Three lower bounds compared for a well between two plateaus

A particle on the line has H = −d²/dx² + V with V = 2 tanh⁴x − 4 tanh³x + 12 tanh²x (ħ²/2m = 1). E₀ is its lowest energy. Bound E₀ by a solvable potential, by a factorization and by Temple's inequality.

Bounds are rounded outwards (lower ones down, upper ones up), and energy variances are rounded up. Gaps, percentages and ratios of misses come from the rounded numbers as printed.

Put t = tanh x ∈ (−1, 1), so that t′ = 1 − t² and V = 2t⁴ − 4t³ + 12t², which tends to 18 on the left and 10 on the right.

The Rosen–Morse potential V₀ = 266t²/25 − 14t/25 has levels eₙ = 266/25 − (14/5 − n)² − (49/625)/(14/5 − n)² while 14/5 − n > √7/5, and a continuum from 252/25. Since
  V − V₀ + 2/25 = 2t⁴ − 4t³ + 34t²/25 + 14t/25 + 2/25 = (1 − t)[(t + 1/6)²(29/12 − 2t) + (1/4)(t − 11/50)² + 13/16875] ≥ 0
min–max gives E₀ ≥ 279/100 − 2/25 = 271/100.

For real W(x), integrating ‖ψ′ + Wψ‖² by parts gives H = A†A + U, with A = d/dx + W and U = V + W′ − W². As A†A ≥ 0, E₀ ≥ inf U, and a number lies under U if the difference can be written with no negative term. With W = kt² + bt + a, U = (2 − k²)t⁴ − (2bk + 2k + 4)t³ + (−2ak − b² − b + 12)t² + (2k − 2ab)t + b − a², and inf U is largest near a = −0.155, b = 3.05 and k = −0.446. For W = −2t²/5 + 61t/20 − 3/20,
  W′ = 4t³/5 − 61t²/20 − 4t/5 + 61/20 and W² = 4t⁴/25 − 61t³/25 + 3769t²/400 − 183t/200 + 9/400
  U = 46t⁴/25 − 19t³/25 − 189t²/400 + 23t/200 + 1211/400
  U − 149/50 = (46/25)(t² − 19t/92 − 3/20)² + (47/46000)(t + 23/47)² + 172/29375 ≥ 0
so E₀ ≥ 149/50 = 2.98.

Let E₁ be the bottom of the rest of the spectrum. The Rosen–Morse potential V₀ = 12t² − 3t/2 has levels eₙ = 12 − (3 − n)² − (9/16)/(3 − n)² while 3 − n > √3/2, and a continuum from 21/2. Since
  V − V₀ + 1/2 = 2t⁴ − 4t³ + 3t/2 + 1/2 = (1 − t)[(t + 1/3)²(10/3 − 2t) + 7/54] ≥ 0
min–max gives E₁ ≥ 503/64 − 1/2 = 471/64 > 22/3. If E₁ ≥ ρ, then (H − E₀)(H − ρ) ≥ 0, so a state of mean energy η < ρ and variance σ² gives Temple's bounds η − σ²/(ρ − η) ≤ E₀ ≤ η.

For ψ = (1 − t/3)φ with φ = e^(x/2) sech³x, (H − 3)ψ = (−2t⁵/3 + 10t⁴/3 − 4t³/3 − 4t²/3 + 5t/12 + 1/12)φ. Averaging over the normalized φ², (n + 6)⟨tⁿ⁺¹⟩ = n⟨tⁿ⁻¹⟩ + ⟨tⁿ⟩, so ⟨t⟩ = 1/6, ⟨t²⟩ = 1/6, ⟨t³⟩ = 1/16, ⟨t⁴⟩ = 1/16, ⟨t⁵⟩ = 1/32, ⟨t⁶⟩ = 1/32, ⟨t⁷⟩ = 7/384, ⟨t⁸⟩ = 7/384, ⟨t⁹⟩ = 3/256 and ⟨t¹⁰⟩ = 3/256. Then
  ‖ψ‖² = ⟨t²/9 − 2t/3 + 1⟩ = 1/54 − 1/9 + 1 = 49/54
  (ψ, (H − 3)ψ) = ⟨2t⁶/9 − 16t⁵/9 + 34t⁴/9 − 8t³/9 − 53t²/36 + 7t/18 + 1/12⟩ = 1/144 − 1/18 + 17/72 − 1/18 − 53/216 + 7/108 + 1/12 = 5/144
  ‖(H − 3)ψ‖² = ⟨4t¹⁰/9 − 40t⁹/9 + 116t⁸/9 − 64t⁷/9 − 23t⁶/3 + 56t⁵/9 + 11t⁴/9 − 4t³/3 − 7t²/144 + 5t/72 + 1/144⟩ = 1/192 − 5/96 + 203/864 − 7/54 − 23/96 + 7/36 + 11/144 − 1/12 − 7/864 + 5/432 + 1/144 = 29/1728
so η = 3 + (5/144)/(49/54) = 1191/392 and σ² = (29/1728)/(49/54) − (15/392)² < 0.0171. Thus E₀ ≥ 1191/392 − 0.0171/(22/3 − 1191/392) > 3.0342.

So 3.0342 ≤ E₀ ≤ 3.0383, a gap of 0.13% of the zero-point energy. Numerically (uncertified) E₀ ≈ 3.03721. On the same scale the lower bounds 2.7100, 2.9800 and 3.0342 miss it by 11%, 1.9% and 0.099%, and the upper by 0.036%. Here Temple's inequality comes 0.05721/0.00301 ≈ 19 times closer than the factorization.